Certified correlations of a spin-½ Heisenberg strip with four sites and one triangle per cell

Each cell n ∈ ℤ has spins aₙ, bₙ, cₙ and dₙ of length ½ (ħ = 1), and

H = Σₙ [aₙ·bₙ + bₙ·cₙ + aₙ·cₙ + bₙ·dₙ + dₙ·bₙ₊₁].

Bound the mean of O = bₙ·bₙ₊₁, averaged over n, in every ground state, and then other correlations.

Bounds, including those on probabilities, are rounded outwards (lower ones down, upper ones up). Widths and probabilities come from the printed bounds.

The spectrum of O runs from −0.75 to 0.25. A matrix-product state of bond dimension χ = 48 has energy at most U = −1.6362 per cell. A ground state of H is a trial state for H + tΣₙO, so if that operator's energy is at least L(t), then t⟨O⟩ ≥ L(t) − U.

For t = 1, that operator is the sum of the translates of

K = a₁·b₁ + b₁·c₁ + a₁·c₁ + b₁·d₁ + d₁·b₂ + b₁·b₂.

The cluster also holds a₂, which this operator leaves free but the sectors count. The sectors of K begin at −1.5 for total spin 0, −1.5 for 1, −1 for 2 and 1.5 for 3. So ⟨O⟩ ≥ (−1.5 + 1.6362)/1 ≥ 0.136.

Averaged over translations, any state's density matrix on the consecutive sites a₁, b₁, c₁, d₁, a₂, b₂, c₂, d₂, a₃, b₃, c₃ (written a₁…c₃) has equal marginals on its first and last seven spins. Minimizing the energy over all such matrices, at round values of t picked with hindsight from the optimization below, gives:

t | L(t) | ⟨O⟩
−10 | −4.102 | ≤ 0.247
−5 | −2.865 | ≤ 0.246
−2 | −2.138 | ≤ 0.251
0.5 | −1.586 | ≥ 0.100
1 | −1.501 | ≥ 0.135
2 | −1.843 | ≥ −0.104

With t optimized for each side, and shown rounded, the interval closes as follows. Each row rests on separate certificates, which are not printed. At infinite t, H drops out, which leaves a bound on O alone, such as an end of its spectrum. Widths are fractions of the operator's spectral range.

best cluster tried of each length, by L(0) | L(0) | best t (lower, upper) | ⟨O⟩ | width | time
a₁…b₂ | −1.75001 | 1.0, −∞ | 0.136 to 0.25 | 11% | 0.04 s
a₁…c₂ | −1.75001 | 1.0, −∞ | 0.136 to 0.25 | 11% | 0.06 s
a₁…d₂ | −1.75001 | 1.0, −∞ | 0.136 to 0.25 | 11% | 0.08 s
b₁…b₃ | −1.685 | 1.0, −5.1 | 0.136 to 0.246 | 11% | 0.2 s
a₁…b₃ | −1.685 | 1.0, −5.1 | 0.136 to 0.246 | 11% | 0.4 s
a₁…c₃ | −1.685 | 1.0, −5.1 | 0.136 to 0.246 | 11% | 1 s

Without any U, a₁…c₃ allows −0.501 to 0.25; with U = −0.87499 (χ = 1), −0.479 to 0.25; with U = −1.294 (χ = 2), −0.207 to 0.25; with U = −1.605 (χ = 4), 0.104 to 0.25.

The same method bounds other means. The last two columns, from the density matrix that gives L(0) and from the trial state, are uncertified.

operator | spectral range | proved on a₁…c₃ | width | at L(0) | trial state
aₙ·bₙ | 1 | −0.200 to 0.155 | 36% | 0.000 | 0.000
aₙ·cₙ | 1 | −0.75 to −0.632 | 12% | −0.750 | −0.750
bₙ·dₙ | 1 | −0.671 to −0.215 | 46% | −0.467 | −0.422
dₙ·bₙ₊₁ | 1 | −0.671 to −0.215 | 46% | −0.467 | −0.464
bₙ·bₙ₊₁ | 1 | 0.136 to 0.246 | 11% | 0.208 | 0.182
bₙ·dₙ₊₁ | 1 | −0.356 to −0.055 | 30% | −0.232 | −0.141
dₙ·bₙ₊₂ | 1 | −0.356 to −0.055 | 30% | −0.232 | −0.160
bₙ·bₙ₊₂ | 1 | 0.006 to 0.246 | 24% | 0.208 | 0.104

These averages over n have consequences. The spins aₙ and cₙ are entangled for at least some n, as −0.632 < −0.25, the limit for separable states, and form a singlet with mean probability 88.2 to 100.0%. The sign of ⟨aₙ·bₙ⟩ stays open.